Bounds on the charge gap of an open chain of 12 sites in the Hubbard model

The 12 sites have one orbital each, and the 11 bonds are 1–2–…–12. The Hamiltonian is H = −t Σ hᵢⱼ + Σ εᵢnᵢ + U Σ nᵢ↑nᵢ↓, where hᵢⱼ = Σσ (c†ᵢσ cⱼσ + h.c.) hops along a bond. Here t = 1 and U = 2, so energies are in units of t. The site energy εᵢ is 2 on sites 2 and 11, and 0 elsewhere.

E(N) is the lowest energy of this finite lattice model with N electrons and any spin. We bound Δ = E(13) + E(11) − 2E(12).

Bounds are rounded outwards (lower ones down, upper ones up). Differences and percentages come from the printed numbers.

The one-electron levels are −1.8983, −1.6056, −1.1646, −0.6923, −0.4208, −0.2008, 0.2700, 0.8741, 1.4311, 1.8409, 2.7825 and 2.7838, so 12 free electrons close a shell below a gap of 0.4708. Site by site, the frontier orbitals are (0.52, 0.10, −0.29, −0.16, 0.26, 0.21, −0.21, −0.26, 0.16, 0.29, −0.10, −0.52) at −0.2008 and (0.28, −0.08, −0.41, 0.19, 0.36, −0.28, −0.28, 0.36, 0.19, −0.41, −0.08, 0.28) at 0.2700.

energy | N = 11 | N = 12 | N = 13 | second difference
free electrons | −11.7640 | −11.9648 | −11.6948 | 0.4708
least interaction energy | 0 | 0 | 2 | 2
best determinant found (upper bounds) | −6.601 | −5.620 | −4.209 | 0.430
Lanczos vector (upper bounds) | −7.302 | −6.367 | −4.875 | 0.557

The Lanczos vectors have spins 1/2, 0 and 1/2. To prove Δ > 0, lower bounds on E(11) and E(13) must add up to more than 2×(−6.367) = −12.734. For each N we minimize ⟨H⟩ over moments for which ⟨A†B⟩ is a positive semidefinite matrix and ⟨A†(Σnᵢ − N)⟩ = 0, averaging over the symmetry (1↔12, 2↔11, 3↔10, 4↔9, 5↔8, 6↔7), and verify the dual solution in interval arithmetic. For N = 11 and 13 every multiplet has a member with total Sᶻ = ½, so that is fixed too. Rung 0 draws A and B from 1, cᵢσ, nᵢ, nᵢ↑nᵢ↓, cᵢ↑cᵢ↓ and the spins Sᵢ, and each later rung adds a family, all together with adjoints, spin-rotated images and i ↔ j.

rung | added | most moments | seconds | E(11) ≥ | E(12) ≥ | E(13) ≥ | Δ ≥ | Δ ≤
0 | – | 468 | 0.5 | −11.621 | −10.593 | −8.352 | −7.239 | 9.009
1 | nᵢ↓cᵢ↑ on the 12 sites | 672 | 0.7 | −8.005 | −6.975 | −5.422 | −0.693 | 1.773
2 | Sᶻᵢcⱼ↑ + S⁻ᵢcⱼ↓ on the 11 bonds | 1347 | 3.7 | −7.635 | −6.649 | −5.123 | −0.024 | 1.121
3 | Sᶻᵢcₖ↑ + S⁻ᵢcₖ↓ on the 10 pairs i, k two bonds apart | 2340 | 12 | −7.531 | −6.538 | −5.043 | 0.160 | 0.899
4 | nᵢcⱼ↑ on the 11 bonds | 3693 | 37 | −7.496 | −6.516 | −5.019 | 0.219 | 0.855

Rung 3 is the first to prove Δ > 0. By the last, 12 electrons are favoured over both 11 and 13 for every chemical potential between −6.367 + 7.496 = 1.129 and −5.019 + 6.367 = 1.348. The last brackets on the three energies are 0.194, 0.149 and 0.144 wide, which makes that on Δ 0.636 wide, or 114% of the trial states' |Δ|.

Rung 3 gives these bounds when it is told less about the sector.

rung 3 with | E(11) ≥ | E(12) ≥ | E(13) ≥ | Δ ≥ | Δ ≤
no condition on Sᶻ | −7.563 | −6.538 | −5.082 | 0.089 | 0.899
only ⟨Σnᵢ⟩ = N | −7.563 | −6.538 | −5.082 | 0.089 | 0.899

These are some of the last rung's uncertified moments, with the symmetry-averaged trial states' in brackets.

moment | N = 11 | N = 12 | N = 13
⟨n₁⟩ | 1.051 (1.068) | 1.218 (1.242) | 1.313 (1.326)
⟨n₂⟩ | 0.495 (0.494) | 0.606 (0.606) | 0.642 (0.633)
⟨n₃⟩ | 1.018 (1.013) | 1.078 (1.066) | 1.178 (1.176)
⟨n₄⟩ | 0.970 (0.969) | 1.030 (1.030) | 1.101 (1.091)
⟨n₅⟩ | 0.984 (0.979) | 1.035 (1.028) | 1.141 (1.147)
⟨n₆⟩ | 0.982 (0.977) | 1.032 (1.028) | 1.125 (1.127)
Σ⟨nᵢ↑nᵢ↓⟩ | 1.654 (1.797) | 2.153 (2.260) | 2.800 (2.917)

Around other electron numbers, rung 3 gives:

N | E(N) ≥ | E(N) ≤ | Δ ≥ | trial Δ | Δ ≤
8 | −8.718 | −8.535 | – | – | –
9 | −8.670 | −8.475 | −0.073 | 0.322 | 0.712
10 | −8.305 | −8.093 | −0.015 | 0.409 | 0.833
11 | −7.531 | −7.302 | −0.239 | 0.144 | 0.602
12 | −6.538 | −6.367 | 0.160 | 0.557 | 0.899
13 | −5.043 | −4.875 | −0.117 | 0.182 | 0.518
14 | −3.329 | −3.201 | 0.227 | 0.507 | 0.763
15 | −1.132 | −1.020 | −0.035 | 0.177 | 0.401
16 | 1.254 | 1.338 | – | – | –